Raising a lower bound a few operators at a time: 4 electrons in 4 orbitals of cytosine with its C6–O bond stretched to 1.40 Å

Cytosine (C₄H₅N₃O, SMILES Nc1cc[nH]c(=O)n1, with its heavy atoms numbered from the left), with its C6–O bond stretched from 1.21 to 1.40 Å. Bond lengths in Å: C6–N8 1.35; C2–N8 1.31. We keep 4 electrons in 4 localized RHF/6-31G orbitals, and freeze the other 54. Filled in the mean field: 1 = σ(C6–O), 2 = π(C2–N8–C6). Empty: 3 = π*(C2–N8), 4 = σ*(C6–O).

Let a_p and b_p remove an up and a down electron from orbital p, and E_pq = a_p†a_q + b_p†b_q. Then H = Σ h_pq E_pq + ½ Σ (pq|rs) (E_pq E_rs − δ_qr E_ps) is defined by these rounded integrals, with h_pq = h_qp and (pq|rs) = (qp|rs) = (rs|pq). Any others are set to zero. That can drop small repulsion integrals, apart from their mean field, which we add to h. With that and the rounding, this H is only a model of the active space. Energies are in millihartree.
h11 = −2233, h22 = −1530, h33 = −821, h44 = −1173, h14 = −48, h23 = 150
(11|11) = 774, (11|22) = 275, (11|33) = 189, (11|44) = 707, (22|22) = 493, (22|33) = 394, (22|44) = 278, (33|33) = 490, (33|44) = 193, (44|44) = 694
(12|12) = 4, (14|14) = 189, (23|23) = 86, (24|24) = 4
(11|14) = −42, (11|23) = −39, (22|14) = 47, (22|23) = −73, (33|14) = 25, (33|23) = 44, (44|14) = −59, (44|23) = −39
(12|24) = 4, (14|23) = −8

E₀ is the lowest energy of this finite-basis H for N↑ = 2 up and N↓ = 2 down electrons. Write u_p = a_p†a_p and d_p = b_p†b_p for the occupations. ⟨H⟩ is linear in the moments, the expectation values of normal-ordered products, which make up the reduced density matrices (RDMs). As H is real, we can take the state to be real, so that a product and its adjoint have the same moment. We also average every state over exchanging up and down, so that ⟨d1⟩ = ⟨u1⟩ and so on. Minimizing ⟨H⟩ over all values of the moments that meet a chosen set of necessary conditions is a semidefinite program, and gives a lower bound (the variational 2-RDM method, or bootstrap).

The N-representability conditions that we impose are:
- Sum rules: ⟨(N↑ − 2)X⟩ = ⟨(N↓ − 2)X⟩ = 0, where X is 1, a_p†a_q or b_p†b_q.
- Products of occupations have the moments of some probability distribution over determinants. Any other moment has the box bounds ±0.5.
- The square O†O has ⟨O†O⟩ ≥ 0 for every real combination O of the operators in a chosen basis, so that their moment matrix ⟨A†B⟩ is positive semidefinite. It has a block for each way of changing N↑ and N↓, up to exchanging them: a†a (with b†b and 1), a†b, aa, ba, a†a†, a†b†, a and a†. Complete blocks give the P (pair), Q (hole pair) and G (particle–hole) conditions.

This H is small enough to diagonalize, so we do that first. To make a trial state, we take the main kets of the exact lowest state, and optimize and round their amplitudes. This trial state, which we don't normalize, gives an upper bound. In its kets, pq creates the singlet pair a_p†b_q† + a_q†b_p†, and pp creates a_p†b_p†.
ψ = 500|11 22⟩ − 46|22 44⟩ − 42|11 33⟩ + 10|11 23⟩ + 4|33 44⟩ + 2|14 23⟩
Its energy is U ≈ −5191.571, and its correlation energy, counted from its first ket, is 25. The orbitals hold 1.98, 1.99, 0.01 and 0.02 electrons. By the gap we mean U minus the lower bound, and by a gain or loss a rise or fall of the lower bound. We also solve with complete blocks beforehand, and use that bound and E₀ to judge our progress and decide when to stop.

We start with these operators in the basis:
Complete blocks: ba, a†b†
The bound is then −5262.5.

At each step we look for single operators or small groups that would rule out the current minimizer, and shortlist them, mainly by cheap estimates that use ψ. We try each candidate by solving again, and keep the one that raises the bound most per operator. Those that we show or work through are picked afterwards: the winner, and a sample that favours large gains and violations. Choices are made before rounding, and ties or very near ties are broken arbitrarily. Gains, losses and computed bounds follow from the rounded gaps, so a very small gain or loss shows as zero. Moments, matrix entries, weights and other diagnostics are each rounded from unrounded values, so they can disagree in the last digits, or show as zero when small. Numbers are computed in floating point unless they are called proved. Proved bounds are rounded outwards, and the windows between them come from the printed numbers, as do percentages. By the minimizer we mean the optimal moments, taken near their analytic centre if they aren't unique.

The dual solution is a certificate: it writes ⟨H⟩ as the bound plus nonnegative terms, such as weighted squares. A term's slack is its value in ψ, so the slacks add up to the gap and show where the bound, or ψ, falls short. In a tight certificate, an operator's square can therefore have a large weight only if the operator nearly annihilates ψ. A certificate's split into squares isn't unique, so squares that we quote in different places can come from different splits.

Step 1. The gap is 70.9. We try 23 candidates, and show 14.
(a) The minimizer has ⟨u3a1†a4⟩ = 0.5 (0.00 in ψ; coefficient 100 in ⟨H⟩, counting every term with this moment), ⟨u1⟩ = 0.99, ⟨u3⟩ = 0.01, ⟨u4⟩ = 0.01, ⟨u1u3⟩ = 0.00, ⟨u3u4⟩ = 0.01 and ⟨a1†a4⟩ = 0. For O = a1†a3† + 0.4 a3†a4†,
⟨O†O⟩ = [1 − ⟨u1⟩ − ⟨u3⟩ + ⟨u1u3⟩] + 0.16[1 − ⟨u3⟩ − ⟨u4⟩ + ⟨u3u4⟩] + 0.8[⟨a1†a4⟩ − ⟨u3a1†a4⟩] = 0.00 + 0.16 − 0.40 = −0.24, against 0.17 in ψ.
Adding a1†a3† and a3†a4† would constrain ⟨u3a1†a4⟩, whose box-bound term has slack 33. They gain 30.3.
(b) The minimizer has ⟨a1†a3†a4a2⟩ = −0.5 (0.00 in ψ; coefficient 32 in ⟨H⟩), ⟨u2⟩ = 0.99 and ⟨u2u4⟩ = 0.00. For O = a1†a3† + a2†a4†,
⟨O†O⟩ = [1 − ⟨u1⟩ − ⟨u3⟩ + ⟨u1u3⟩] + [1 − ⟨u2⟩ − ⟨u4⟩ + ⟨u2u4⟩] + 2⟨a1†a3†a4a2⟩ = 0.00 + 0.00 − 1.00 = −1.00, against 0.02 in ψ.
Adding a1†a3† and a2†a4† would constrain ⟨a1†a3†a4a2⟩, whose box-bound term has slack 16. They gain 16.0.
(c) For O = a3a1 + a4a3,
⟨O†O⟩ = ⟨u1u3⟩ + ⟨u3u4⟩ − 2⟨u3a1†a4⟩ = 0.00 + 0.01 − 1.00 = −0.99, against 0.01 in ψ.
Adding a3a1 and a4a3 would constrain ⟨u3a1†a4⟩, whose box-bound term has slack 33. They gain 35.8.
Gains from other candidates: a1†a3 and a4†a3 → 35.8; a1†a4 and u3 → 35.3; a2†a1 and a2†a4 → 35.8; u3 and a4†a1 → 28.2; b1†b3 and b4†b3 → 35.8; b1†b4 and d3 → 35.3; b2†b1 and b2†b4 → 35.8; b3†b1 and b3†b4 → 30.3; a3a1 and a4a2 → 16.0; a1†a2† and a2†a4† → 35.8; a1†a3†, a2†a4† and a3†a4† → 46.1.
We keep a3a1 and a4a3. Since a3a1 takes an electron from the nearly empty π*(C2–N8), it nearly annihilates ψ, and its square averages to only 0.0074 there. The new certificate has a3a1 in the square of a3a1 + 0.34 a4a3, with weight 106.

Step 2. The gap is 35.1. We try 23 candidates, and show 9.
Terms with most slack, taking at most one from each block: 32(0.5 + ⟨a1†a3†a4a2⟩) has 16; 32(0.5 + ⟨a1†a2†a4a3⟩) has 16.
(a) The minimizer has ⟨a1†a3†a4a2⟩ = −0.5 (0.00 in ψ; coefficient 32 in ⟨H⟩), ⟨u1⟩ = 0.99, ⟨u2⟩ = 0.99, ⟨u3⟩ = 0.01, ⟨u4⟩ = 0.01, ⟨u1u3⟩ = 0.00 and ⟨u2u4⟩ = 0.00. For O = a1†a3† + a2†a4†,
⟨O†O⟩ = [1 − ⟨u1⟩ − ⟨u3⟩ + ⟨u1u3⟩] + [1 − ⟨u2⟩ − ⟨u4⟩ + ⟨u2u4⟩] + 2⟨a1†a3†a4a2⟩ = 0.00 + 0.00 − 1.00 = −1.00, against 0.02 in ψ.
Adding a1†a3† and a2†a4† would constrain ⟨a1†a3†a4a2⟩, whose box-bound term has slack 16.0. They gain 16.0.
(b) The minimizer has ⟨u1u4⟩ = 0 and ⟨u2u3⟩ = 0. For O = a1†a4 − a2†a3,
⟨O†O⟩ = [⟨u4⟩ − ⟨u1u4⟩] + [⟨u3⟩ − ⟨u2u3⟩] + 2⟨a1†a3†a4a2⟩ = 0.01 + 0.01 − 1.00 = −0.98, against 0.02 in ψ.
Adding a1†a4 and a2†a3 would constrain ⟨a1†a3†a4a2⟩, whose box-bound term has slack 16.0. They gain 15.7.
Gains from other candidates: a1†a2 and a4†a3 → 16.0; a1†a4, a2†a3 and a4†a1 → 28.6; a2†a3 and a4†a1 → 12.6; a2†a4 and a3†a1 → 12.9; b2†b4 and b3†b1 → 12.9; a2a1 → 12.9; a4a2 → 16.0.
We keep a4a2, which takes a pair from π(C2–N8–C6) and σ*(C6–O). Since a4a2 takes an electron from the nearly empty σ*(C6–O), it nearly annihilates ψ, and its square averages to only 0.0083 there. The new certificate has a4a2 in the square of a4a2 + 0.38 a3a1, with weight 42, and its cross terms with a4a2 supply all of the coefficient 32 of ⟨a1†a3†a4a2⟩ in ⟨H⟩.

Step 3. The gap is 19.11. We try 22 candidates, and show 8.
Slack in each block or other part of the certificate, leaving out any that rounds to zero: box bounds 15.9, aa 1.1, ba 0.5, a†b† 1.6.
Terms with most slack: 32(0.5 + ⟨a1†a2†a4a3⟩) has 15.9.
(a) The minimizer has ⟨a1†a2†a4a3⟩ = −0.5 (0.00 in ψ; coefficient 32 in ⟨H⟩), ⟨u1⟩ = 0.99, ⟨u2⟩ = 0.99, ⟨u3⟩ = 0.01, ⟨u4⟩ = 0.01, ⟨u1u2⟩ = 0.99 and ⟨u3u4⟩ = 0.01. For O = a1†a2† + 0.4 a3†a4†,
⟨O†O⟩ = [1 − ⟨u1⟩ − ⟨u2⟩ + ⟨u1u2⟩] + 0.16[1 − ⟨u3⟩ − ⟨u4⟩ + ⟨u3u4⟩] + 0.8⟨a1†a2†a4a3⟩ = 0.01 + 0.16 − 0.40 = −0.23, against 0.15 in ψ.
Adding a1†a2† and a3†a4† would constrain ⟨a1†a2†a4a3⟩, whose box-bound term has slack 15.9. They gain 12.92.
(b) The minimizer has ⟨u1u4⟩ = 0 and ⟨u2u3⟩ = 0. For O = a1†a4 − 0.4 a3†a2,
⟨O†O⟩ = [⟨u4⟩ − ⟨u1u4⟩] + 0.16[⟨u2⟩ − ⟨u2u3⟩] + 0.8⟨a1†a2†a4a3⟩ = 0.01 + 0.16 − 0.40 = −0.23, against 0.16 in ψ.
Adding a1†a4 and a3†a2 would constrain ⟨a1†a2†a4a3⟩, whose box-bound term has slack 15.9. They gain 12.91.
(c) For O = a4a3 + 0.4 a2a1,
⟨O†O⟩ = ⟨u3u4⟩ + 0.16⟨u1u2⟩ + 0.8⟨a1†a2†a4a3⟩ = 0.01 + 0.16 − 0.40 = −0.23, against 0.15 in ψ.
Adding a2a1 would constrain ⟨a1†a2†a4a3⟩, whose box-bound term has slack 15.9. It gains 12.94.
Gains from other candidates: a1†a3 and a4†a2 → 12.92; a2†a4 and a3†a1 → 12.92; b1†b3 and b4†b2 → 12.92; b1†b4 and b3†b2 → 12.91; b2†b4 and b3†b1 → 12.92.
We keep a2a1, which takes a pair from σ(C6–O) and π(C2–N8–C6).

If a square averages to −v at the minimizer, forcing it up to zero should raise the bound by about kv²/2, where k is its stiffness. A new operator often gains more than that, since it allows other squares too. One extra solve gives the stiffness of every square: 1/k = gᵀ(∇²Φ)⁻¹g, where g is the gradient of that average with respect to the independent moments, and Φ = −μ Σ log det is the interior-point solver's barrier, summed over the blocks and scalar inequalities, at the central path's point with μ = gap/200. These estimates can be a poor guide, so we leave them out at steps where box bounds account for much of the gap, and out of a step's table, or its set of worked examples, if that has an estimate far above the gap.

Step 4. The gap is 6.17. We try 17 candidates, and show 6.
Terms with most slack: the square of a4a3 + 0.21 a3a1 + 0.09 a2a1 + … with weight 170 has 1.5; 124⟨u2u4d2d4⟩ has 1.0; 124⟨u1u3d1d3⟩ has 0.9.
(a) The minimizer has ⟨u1u2⟩ = 0.989 (0.984 in ψ). For A = a1†a2 and B = b1†b2,
⟨A†A⟩ = ⟨u2⟩ − ⟨u1u2⟩ = 0.0001
⟨A†B⟩ = ⟨a1†b2†b1a2⟩ = −0.00067, ⟨B†B⟩ = ⟨u2⟩ − ⟨u1u2⟩ = 0.0001
So O = A + B has ⟨O†O⟩ = −0.0011, against 0.017 in ψ.
Adding a1†a2 and b1†b2 would give the enlarged matrix the lowest eigenvalue −0.00062, whose eigenvector's square has stiffness 9500, which suggests a gain of less than 0.01. They gain 0.01.
(b) The minimizer has ⟨u3d3⟩ = 0.0098 (0.0070 in ψ) and ⟨u4d4⟩ = 0.0099 (0.0084 in ψ). For A = a3†b3, B = a4†b4 and C = a2†b3,
⟨A†A⟩ = ⟨u3⟩ − ⟨u3d3⟩ = 0.0009
⟨A†B⟩ = −⟨a3†b4†b3a4⟩ = 0.00067, ⟨B†B⟩ = ⟨u4⟩ − ⟨u4d4⟩ = 0
⟨A†C⟩ = −⟨d3a2†a3⟩ = 0.0030, ⟨B†C⟩ = −⟨a2†b4†b3a4⟩ = 0, ⟨C†C⟩ = ⟨u3⟩ − ⟨u2d3⟩ = 0.010
So O = A − B − 0.3C has ⟨O†O⟩ = −0.0013, against 0.00010 in ψ.
Adding a2†b3, a3†b3 and a4†b4 would give eigenvalue −0.00065 and stiffness 11000, so we expect less than 0.01. They gain 0.01.
(c) The minimizer has ⟨a1†a2†a4a3⟩ = −0.10 (0.00 in ψ; coefficient 32 in ⟨H⟩). For A = b1†b4, B = a4†a1 and C = b3†b2,
⟨A†A⟩ = ⟨u4⟩ − ⟨u1u4⟩ = 0.010
⟨A†B⟩ = ⟨a1†b1†b4a4⟩ = −0.099, ⟨B†B⟩ = ⟨u1⟩ − ⟨u1u4⟩ = 0.99
⟨A†C⟩ = −⟨a1†a2†a4a3⟩ = 0.099, ⟨B†C⟩ = ⟨a1†b3†b2a4⟩ = 0.00, ⟨C†C⟩ = ⟨u2⟩ − ⟨u2u3⟩ = 0.99
So O = A + 0.1B − 0.1C has ⟨O†O⟩ = −0.010, against 0.0092 in ψ.
Adding a4†a1, b1†b4 and b3†b2 would give eigenvalue −0.010 and stiffness 96000, so we expect 4.8. They gain 2.92.
Gains from other candidates: a3†a2, a4†a1 and b1†b4 → 2.89; a3†a4 and b3†b4 → 0.01; a1†b1, a2†b2 and a2†b3 → 0.01.
We keep a4†a1, b1†b4 and b3†b2. The new certificate has b3†b2 in the square of b1†b4 + 0.09 a4†a1 − 0.012 b3†b2, with weight 1443.

Step 5. The gap is 3.25. We try 19 candidates, and show 7.
Terms with most slack: the square of a3a1 + 0.29 a4a3 + 0.24 a4a2 + … with weight 110 has 0.9; the square of a1†b2† + a2†b1† + 0.24 a2†b4† + 0.24 a4†b2† + … with weight 37 has 0.6.
(a) The minimizer has ⟨a1†b2†b3a4⟩ = 0.09 (0.00 in ψ; coefficient −32 in ⟨H⟩). For A = b1†b4, B = b2†b3, C = a3†a2 and D = a4†a1,
⟨A†A⟩ = ⟨u4⟩ − ⟨u1u4⟩ = 0.009
⟨A†B⟩ = −⟨a1†a3†a4a2⟩ = 0.000, ⟨B†B⟩ = ⟨u3⟩ − ⟨u2u3⟩ = 0.010
⟨A†C⟩ = ⟨a1†b2†b3a4⟩ = 0.092, ⟨B†C⟩ = ⟨a2†b2†b3a3⟩ = −0.095, ⟨C†C⟩ = ⟨u2⟩ − ⟨u2u3⟩ = 0.99
⟨A†D⟩ = ⟨a1†b1†b4a4⟩ = −0.093, ⟨B†D⟩ = ⟨a1†b2†b3a4⟩ = 0.092, ⟨C†D⟩ = −⟨a1†a3†a4a2⟩ = 0.00, ⟨D†D⟩ = ⟨u1⟩ − ⟨u1u4⟩ = 0.99
So O = A − B − 0.2C + 0.2D has ⟨O†O⟩ = −0.051, against 0.024 in ψ.
Adding a3†a2 and b2†b3 would give eigenvalue −0.025 and stiffness 13000, so we expect 4.1, except that a gain can't exceed the gap. They gain 2.31, and separately they gain 2.10 and 0.91.
(b) The minimizer has ⟨a1†b2†b3a4⟩ = 0.09 (0.00 in ψ; coefficient −32 in ⟨H⟩). For A = b1†b4, B = a3†a2 and C = a4†a1,
⟨A†A⟩ = ⟨u4⟩ − ⟨u1u4⟩ = 0.009
⟨A†B⟩ = ⟨a1†b2†b3a4⟩ = 0.092, ⟨B†B⟩ = ⟨u2⟩ − ⟨u2u3⟩ = 0.99
⟨A†C⟩ = ⟨a1†b1†b4a4⟩ = −0.093, ⟨B†C⟩ = −⟨a1†a3†a4a2⟩ = 0.00, ⟨C†C⟩ = ⟨u1⟩ − ⟨u1u4⟩ = 0.99
So O = A − 0.1B + 0.1C has ⟨O†O⟩ = −0.0082, against 0.0092 in ψ.
Adding a3†a2 would give eigenvalue −0.0084 and stiffness 55000, so we expect 1.9. It gains 2.10.
Gains from other candidates: a1†a4 and a2†a3 → 0.88; a1†a4, a2†a3 and b4†b1 → 2.35; a2†a3 → 0.11; u3 → 0.42; d3 → 0.14.
We keep a3†a2, which moves an electron from π(C2–N8–C6) to π*(C2–N8).

Step 6. The gap is 1.147. We try 22 candidates.
Slack by part: a†a 0.13, aa 0.42, ba 0.19, a†b† 0.41.
Terms with most slack: the square of a3a1 + 0.74 a4a3 + 0.5 a4a2 + … with weight 36 has 0.35; the square of a2†b4† + a4†b2† + 0.9 a1†b2† + 0.9 a2†b1† + … with weight 11 has 0.18.
As a check, we then solve for each operator not yet in block a†a, with these gains: the constant → 0.008; u1 → 0.007; a1†a2 → 0.000; a1†a3 → 0.000; a1†a4 → 0.018; a2†a1 → 0.000; u2 → 0.033; a2†a3 → 0.206; a2†a4 → 0.000; a3†a1 → 0.000; u3 → 0.255; a3†a4 → 0.000; a4†a2 → 0.000; a4†a3 → 0.000; u4 → 0.001; d1 → 0.007; b1†b2 → 0.000; b1†b3 → 0.000; b2†b1 → 0.000; d2 → 0.033; b2†b3 → 0.206; b2†b4 → 0.000; b3†b1 → 0.000; d3 → 0.258; b3†b4 → 0.000; b4†b1 → 0.000; b4†b2 → 0.000; b4†b3 → 0.000; d4 → 0.001.
The best of these is also the best of our candidates. We keep d3, which counts the down electrons in π*(C2–N8). The new certificate has d3 in the square of b1†b4 + 0.09 a4†a1 − 0.023 d3 + …, with weight 1585.

Step 7. The gap is 0.889. We try 22 candidates, and show 7.
(a) The minimizer has ⟨a1†a3†a4a2⟩ = −0.007 (0.001 in ψ; coefficient 32 in ⟨H⟩). For A = b1†b4, B = b2†b3, C = a3†a2 and D = a4†a1,
⟨A†A⟩ = ⟨u4⟩ − ⟨u1u4⟩ = 0.009
⟨A†B⟩ = −⟨a1†a3†a4a2⟩ = 0.0070, ⟨B†B⟩ = ⟨u3⟩ − ⟨u2u3⟩ = 0.008
⟨A†C⟩ = ⟨a1†b2†b3a4⟩ = 0.009, ⟨B†C⟩ = ⟨a2†b2†b3a3⟩ = −0.088, ⟨C†C⟩ = ⟨u2⟩ − ⟨u2u3⟩ = 0.99
⟨A†D⟩ = ⟨a1†b1†b4a4⟩ = −0.092, ⟨B†D⟩ = ⟨a1†b2†b3a4⟩ = 0.009, ⟨C†D⟩ = −⟨a1†a3†a4a2⟩ = 0.01, ⟨D†D⟩ = ⟨u1⟩ − ⟨u1u4⟩ = 0.99
So O = A − B − 0.1C + 0.1D has ⟨O†O⟩ = −0.017, against 0.0006 in ψ.
Adding b2†b3 would give eigenvalue −0.0085 and stiffness 23000, so we expect 0.83. It gains 0.237.
(b) The minimizer has ⟨a1†b3†b2a4⟩ = 0.007 (−0.001 in ψ; coefficient −32 in ⟨H⟩). For A = b1†b4, B = a2†a3 and C = a4†a1,
⟨A†A⟩ = ⟨u4⟩ − ⟨u1u4⟩ = 0.0087
⟨A†B⟩ = ⟨a1†b3†b2a4⟩ = 0.0068, ⟨B†B⟩ = ⟨u3⟩ − ⟨u2u3⟩ = 0.008
⟨A†C⟩ = ⟨a1†b1†b4a4⟩ = −0.092, ⟨B†C⟩ = −⟨a1†a2†a4a3⟩ = 0.010, ⟨C†C⟩ = ⟨u1⟩ − ⟨u1u4⟩ = 0.99
So O = A − 0.6B + 0.1C has ⟨O†O⟩ = −0.0063, against 0.0031 in ψ.
Adding a2†a3 would give eigenvalue −0.0084 and stiffness 17000, so we expect 0.60. It gains 0.234.
Gains from other candidates: a2†a1, a3†a4 and b2†b1 → 0.007; u3 → 0.102; a4†a3, b1†b2 and b4†b3 → 0.007; a1†b1 and a3†b3 → 0.010; a2†b2 and a4†b4 → 0.011.
We keep b2†b3, which moves an electron from π*(C2–N8) to π(C2–N8–C6). The new certificate has b2†b3 in the square of b1†b4 + 0.09 a4†a1 − 0.009 b2†b3 + …, with weight 1626, and its cross terms with b2†b3 supply 29 of the coefficient 32 of ⟨a1†a3†a4a2⟩ in ⟨H⟩.

Step 8. The gap is 0.652. We try 22 candidates, and show 8.
Slack by part: a†a 0.11, ba 0.18, a†b† 0.36.
Terms with most slack: the square of a2†b4† + a4†b2† + 0.91 a1†b2† + 0.91 a2†b1† + … with weight 11 has 0.17; the square of b1†b4 + 0.09 a4†a1 + … with weight 1626 has 0.11; the square of b3a1 − b1a3 + 0.88 b4a2 − 0.88 b2a4 + … with weight 1.9 has 0.06.
(a) The minimizer has ⟨a3†b4†b3a4⟩ = −0.0017 (0.0000 in ψ; coefficient 0 in ⟨H⟩). For A = a4†b4 and B = a3†b3,
⟨A†A⟩ = ⟨u4⟩ − ⟨u4d4⟩ = 0.0002
⟨A†B⟩ = −⟨a3†b4†b3a4⟩ = 0.0017, ⟨B†B⟩ = ⟨u3⟩ − ⟨u3d3⟩ = 0.0005
So O = A − 0.9B has ⟨O†O⟩ = −0.0025, against 0.00038 in ψ.
Adding a3†b3 and a4†b4 would give eigenvalue −0.0013 and stiffness 2500, so we expect 0.002. They gain 0.002.
(b) The minimizer has ⟨a2†b4†b2a4⟩ = −0.005 (0.000 in ψ; coefficient 8 in ⟨H⟩). For A = a2†b2 and B = a4†b4,
⟨A†A⟩ = ⟨u2⟩ − ⟨u2d2⟩ = 0.000
⟨A†B⟩ = −⟨a2†b4†b2a4⟩ = 0.0045, ⟨B†B⟩ = ⟨u4⟩ − ⟨u4d4⟩ = 0.000
So O = A − B has ⟨O†O⟩ = −0.0090, against 0.00046 in ψ.
Adding a2†b2 and a4†b4 would give eigenvalue −0.0042 and stiffness 620, so we expect 0.005. They gain 0.003. The new minimizer satisfies this square mainly by moving ⟨a2†b4†b2a4⟩ from −0.0045 to −0.0003.
Gains from other candidates: a1†a4 → 0.147; a2†a3 → 0.198; a2†a4, b2†b1 and b2†b4 → 0.002; a2†a4 and b2†b4 → 0.002; u4 → 0.039; a2†b3 and a4†b4 → 0.002.
We keep a2†a3, which moves an electron from π*(C2–N8) to π(C2–N8–C6).

Step 9. The gap is 0.454. We try 23 candidates, and show 9.
(a) The minimizer has ⟨d3a1†a4⟩ = 0.0039 (0.000 in ψ; coefficient 100 in ⟨H⟩), ⟨u1⟩ = 0.99, ⟨u3⟩ = 0.0079, ⟨u4⟩ = 0.0084, ⟨u1u4⟩ = 0, ⟨u3d3⟩ = 0.0074, ⟨u3a1†a4⟩ = 0.0000 and ⟨a1†b1†b4a4⟩ = −0.090. For O = b1†b4 − 0.7 u3 + 0.5 d3 + 0.1 a4†a1,
⟨O†O⟩ = [⟨u4⟩ − ⟨u1u4⟩] + 0.74⟨u3⟩ + 0.01[⟨u1⟩ − ⟨u1u4⟩] − 1.3⟨d3a1†a4⟩ + 0.86⟨u3a1†a4⟩ + 0.2⟨a1†b1†b4a4⟩ − 0.7⟨u3d3⟩ = 0.0241 (diagonal) − 0.0283 (cross terms) = −0.0042, against 0.00066 in ψ.
Adding u3 would give eigenvalue −0.0027 and stiffness 250000, so we expect 0.91, except that a gain can't exceed the gap. It gains 0.210.
(b) The minimizer has ⟨a2†b4†b2a4⟩ = −0.0034 (0.0000 in ψ; coefficient 8 in ⟨H⟩). For A = a2†b2 and B = a4†b4,
⟨A†A⟩ = ⟨u2⟩ − ⟨u2d2⟩ = 0.0004
⟨A†B⟩ = −⟨a2†b4†b2a4⟩ = 0.0034, ⟨B†B⟩ = ⟨u4⟩ − ⟨u4d4⟩ = 0.0001
So O = A − B has ⟨O†O⟩ = −0.0063, against 0.00046 in ψ.
Adding a2†b2 and a4†b4 would give eigenvalue −0.0031 and stiffness 460, so we expect 0.002. They gain 0.000. The new minimizer satisfies this square mainly by moving ⟨a2†b4†b2a4⟩ from −0.0034 to −0.0002.
(c) The minimizer has ⟨a2†b4†b3a4⟩ = 0.0025 (0.0000 in ψ; coefficient 0 in ⟨H⟩). For A = a4†b4 and B = a2†b3,
⟨A†A⟩ = ⟨u4⟩ − ⟨u4d4⟩ = 0.00014
⟨A†B⟩ = −⟨a2†b4†b3a4⟩ = −0.0025, ⟨B†B⟩ = ⟨u3⟩ − ⟨u2d3⟩ = 0.007
So O = A + 0.3B has ⟨O†O⟩ = −0.00073, against 0.00066 in ψ.
Adding a2†b3 and a4†b4 would give eigenvalue −0.00064 and stiffness 2900, so we expect 0.001. They gain 0.000.
Gains from other candidates: u2 → 0.082; d2 → 0.059; a1†b1 and a2†b2 → 0.000; a1†b1, a2†b2 and a2†b3 → 0.000; a1†b1 and a2†b3 → 0.000; a1†b1 and a3†b3 → 0.000.
We keep u3, which counts the up electrons in π*(C2–N8). The new certificate has u3 in the square of b1†b4 − 0.32 u3 + 0.28 d3 + 0.09 a4†a1 + …, with weight 102.

With 12 operators added, the bound is −5191.815 and the gap is 0.244. We stop here, because little is left to gain in this way.

To judge what completing one block would gain, we can add up kv²/2 over the negative eigenvectors that it would have at the last minimizer:
block | lowest eigenvalue | Σ kv²/2 | gain
a†a | −0.0069 | 0.028 | 0.150
a†b | −0.0069 | 0.019 | 0.052
aa | 0 | 0 | 0.000
a†a† | 0 | 0 | 0.000
Completing every block, which gives all of P, Q and G, would leave a gap of 0.051. Adding the T1 and T2 conditions as well, ⟨O†O + OO†⟩ ≥ 0 for every cubic O, would leave 0.036.

To see which of the first 8 choices still matter, we take each out of the final basis in turn:
operators | gain when added | loss if removed now
a3a1, a4a3 | 35.8 | 0.000
a4a2 | 16.0 | 0.000
a2a1 | 12.94 | 0.000
a4†a1, b1†b4, b3†b2 | 2.92 | 5.93
a3†a2 | 2.10 | 1.388
d3 | 0.258 | 0.211
b2†b3 | 0.237 | 0.271
a2†a3 | 0.198 | 0.266

For a proof in whole numbers, we take the conditions that we chose, and leave out operators or split blocks wherever that loses little. We then search for whole numbers near their sum-of-squares certificate for 40⟨H⟩, by lattice reduction and simulated annealing. Each Gram matrix Z below is given by its lower triangle. It is positive semidefinite, since in Gaussian elimination every pivot is positive, and so Σ Z_AB ⟨A†B⟩ ≥ 0.

b1†b4: 65270
d3: −1320 2584
u3: −1305 −2385 2323
b2†b3: −586 972 −858 1430
a2†a3: −586 −901 816 −1318 1308
a4†a1: 6013 −121 −120 −52 −56 554
b3†b2: −584 −125 136 −132 139 −54 20
a3†a2: −588 135 −102 136 −115 −54 −8 18
Pivots: 65270, 2557, 23, 1009, 48, 0.02, 0.06, 0.02

b3a2: 12044
b2a3: 4766 12006
b4a4: 60 −47 6669
b1a4: −51 0 −3809 3428
b4a1: −66 −82 −3719 3352 3381
b3a3: 4159 4116 −12 −2 −36 2045
b1a1: 0 5 565 −312 −306 0 48
Pivots: 12044, 10120, 6668, 1252, 103, 4.9, 0.009

a2†b2†: 38203
a1†b1†: 160 10831
a1†b4†: 281 −2931 4326
a4†b1†: 39 −3237 4208 4235
a3†b2†: −2720 −5 133 66 3830
a3†b3†: 3165 0 30 8 −147 264
a4†b4†: 160 982 −294 −324 −13 12 90
Pivots: 38203, 10830, 3530, 124, 3584, 0.08, 0.08

a1†b2†: 266
a2†b1†: 160 216
a2†b4†: 175 162 182
a4†b2†: 172 145 160 147
Pivots: 266, 120, 40, 2.9

Sum rules: (N↑ − 2)(6880 a1†a4 − 6240 a2†a3 + 6852 b1†b4 − 6240 b2†b3)
Subtract the averages of all these from 40⟨H⟩. For example, these coefficients of 40⟨H⟩ split as follows:
⟨a2†a3⟩: 24000 = −454 (a†a) + 5734 (a†b†) + 18720 (sum rules)
⟨u1a2†a3⟩: −6240 = −6240 (sum rules)
⟨d1a2†a3⟩: −6240 = −6240 (sum rules)
⟨a1†a2†a4a3⟩: 1280 = 1280 (a†a)
⟨a1†b2†b3a4⟩: −1280 = −1280 (a†a)
⟨a1†b1†b4a4⟩: 15120 = 12026 (a†a) + 1130 (ba) + 1964 (a†b†)
⟨d2a2†a3⟩: −11680 = −5440 (a†b†) − 6240 (sum rules)
⟨a2†b2†b3a3⟩: 6880 = 550 (a†a) + 6330 (a†b†)
⟨d3a2†a3⟩: 7040 = −2976 (a†a) + 16550 (ba) − 294 (a†b†) − 6240 (sum rules)
The part of the remainder that has only occupations is −62590 − 148489⟨u1⟩ − 41391⟨u2⟩ − 68967⟨u3⟩ − 150040⟨u4⟩ + 21680⟨u1u2⟩ + 15120⟨u1u3⟩ + 107264⟨u1u4⟩ + 20081⟨u1d1⟩ + 21518⟨u1d2⟩ + 15120⟨u1d3⟩ + 41190⟨u1d4⟩ + 27416⟨u2u3⟩ + 21920⟨u2u4⟩ − 18483⟨u2d2⟩ + 3640⟨u2d3⟩ + 21911⟨u2d4⟩ + 15440⟨u3u4⟩ + 22061⟨u3d3⟩ + 15440⟨u3d4⟩ + 21001⟨u4d4⟩.
Its lowest values on determinants, each averaged with its image under the exchange of up and down, are −207674 on u1u2d1d2, −207672 on u2u4d2d4, −207664 on u1u3d1d3, −207655 on u3u4d3d4, −207638 on u1u2d1d3 and −207632.5 on u2u4d3d4.
Every other moment cancels.
So E₀ ≥ −207674/40. The computed bound was −5191.815, so this shorter proof gives up 0.035.

With the trial state, we have proved −5191.850 ≤ E₀ ≤ −5191.571, a window of 0.279, or 1.1% of ψ's correlation energy. Our earlier diagonalization gave E₀ ≈ −5191.607, so the lower bound is off by 0.243 and the upper by 0.036.